Anticommutation bounds for Ising bonds with mixed axes on a 16-site fragment of the honeycomb lattice

With Pauli matrices X, Y, Z on 16 sites, H is the sum of
−3XᵢXⱼ on i–j = 1–3, 5–8, 7–8, 9–10, 9–12, 14–16
−ZᵢZⱼ on i–j = 2–4, 3–5, 5–6, 11–12, 12–14, 13–15
−2YᵢYⱼ on i–j = 1–2, 4–6, 6–9, 8–11, 11–13, 15–16
Bound its lowest eigenvalue E₀.

Bounds, including those on the stars' eigenvalues, are rounded outwards (lower ones down, upper ones up). Percentages come from the printed bounds.

The 18 terms alone give E₀ ≥ −6×3 − 6×1 − 6×2 = −36. If strings P anticommute in pairs, (Σ cP)² = Σ c². Split H into such groups, and add up their minima:
  −3X₁X₃ − 2Y₁Y₂ ≥ −√13
  −3X₅X₈ − Z₃Z₅ ≥ −√10
  −3X₇X₈ − 2Y₈Y₁₁ ≥ −√13
  −3X₉X₁₀ − 2Y₆Y₉ ≥ −√13
  −3X₉X₁₂ − Z₁₂Z₁₄ ≥ −√10
  −3X₁₄X₁₆ − 2Y₁₅Y₁₆ ≥ −√13
  −Z₂Z₄ ≥ −1
  −Z₅Z₆ − 2Y₄Y₆ ≥ −√5
  −Z₁₁Z₁₂ ≥ −1
  −Z₁₃Z₁₅ − 2Y₁₁Y₁₃ ≥ −√5
So E₀ ≥ −4×√13 − 2×√10 − 2×1 − 2×√5 ≥ −27.219.

Halving some terms between two groups does better:
  −3X₁X₃ − 2Y₁Y₂ ≥ −√13
  −1.5X₅X₈ − Z₃Z₅ ≥ −√3.25
  −1.5X₅X₈ − Z₅Z₆ ≥ −√3.25
  −3X₇X₈ − 2Y₈Y₁₁ ≥ −√13
  −3X₉X₁₀ − 2Y₆Y₉ ≥ −√13
  −1.5X₉X₁₂ − Z₁₁Z₁₂ ≥ −√3.25
  −1.5X₉X₁₂ − Z₁₂Z₁₄ ≥ −√3.25
  −3X₁₄X₁₆ − 2Y₁₅Y₁₆ ≥ −√13
  −Z₂Z₄ − 2Y₄Y₆ ≥ −√5
  −Z₁₃Z₁₅ − 2Y₁₁Y₁₃ ≥ −√5
So E₀ ≥ −4×√13 − 4×√3.25 − 2×√5 ≥ −26.106.

Or split H into stars, each with half of each of one site's bonds. Their lowest eigenvalues are at least −1.803 for {1,5,12,16}, −1.119 for {2,4,13,15}, −1.582 for {3,14}, −2.062 for {6,11}, −1.5 for {7,10} and −3.163 for {8,9}, so E₀ ≥ −28.302.

From above, take a stabilizer state with X₁X₃ = X₅X₈ = X₇X₈ = X₉X₁₀ = X₉X₁₂ = X₁₄X₁₆ = Y₄Y₆ = Y₁₁Y₁₃ = +1. The other 10 terms average 0, as each anticommutes with one of these (Z₂Z₄ with Y₄Y₆, Z₃Z₅ with X₁X₃, Z₅Z₆ with X₅X₈, Z₁₁Z₁₂ with X₉X₁₂, Z₁₂Z₁₄ with X₉X₁₂, Z₁₃Z₁₅ with Y₁₁Y₁₃, Y₁Y₂ with X₁X₃, Y₆Y₉ with X₉X₁₀, …). So E₀ ≤ −6×3 − 2×2 = −22.

A Lanczos vector on 65,536 states certifies E₀ ≤ −24.69088. Relative to that upper bound, the groups are 5.7% off, the stars 15% and the stabilizer state 11%. A moment bound minimizes ⟨H⟩ requiring only ⟨O†O⟩ ≥ 0, for O in the span of 1 and:
  the 48 single Paulis (12 moments after symmetry): no gain over −36
  the 18 terms, knowing only which anticommute (Lovász): E₀ ≥ −25.971, 5.2% off
  the terms, with their true products (80 moments): E₀ ≥ −25.971, 5.2% off
  + all strings on a site or bond (95 moments, 0.1 s): E₀ ≥ −25.483, 3.2% off
  + products of touching terms (216 moments, 0.2 s): E₀ ≥ −24.961, 1.1% off
  + products of any two terms (1194 moments, 3 s): E₀ ≥ −24.6956, 0.019% off

Uncertified means of each type of term:
term | Lovász | last relaxation | a ground state
XX | 0.852 | 0.888 | 0.889
ZZ | 0.493 | 0.279 | 0.276
YY | 0.640 | 0.586 | 0.586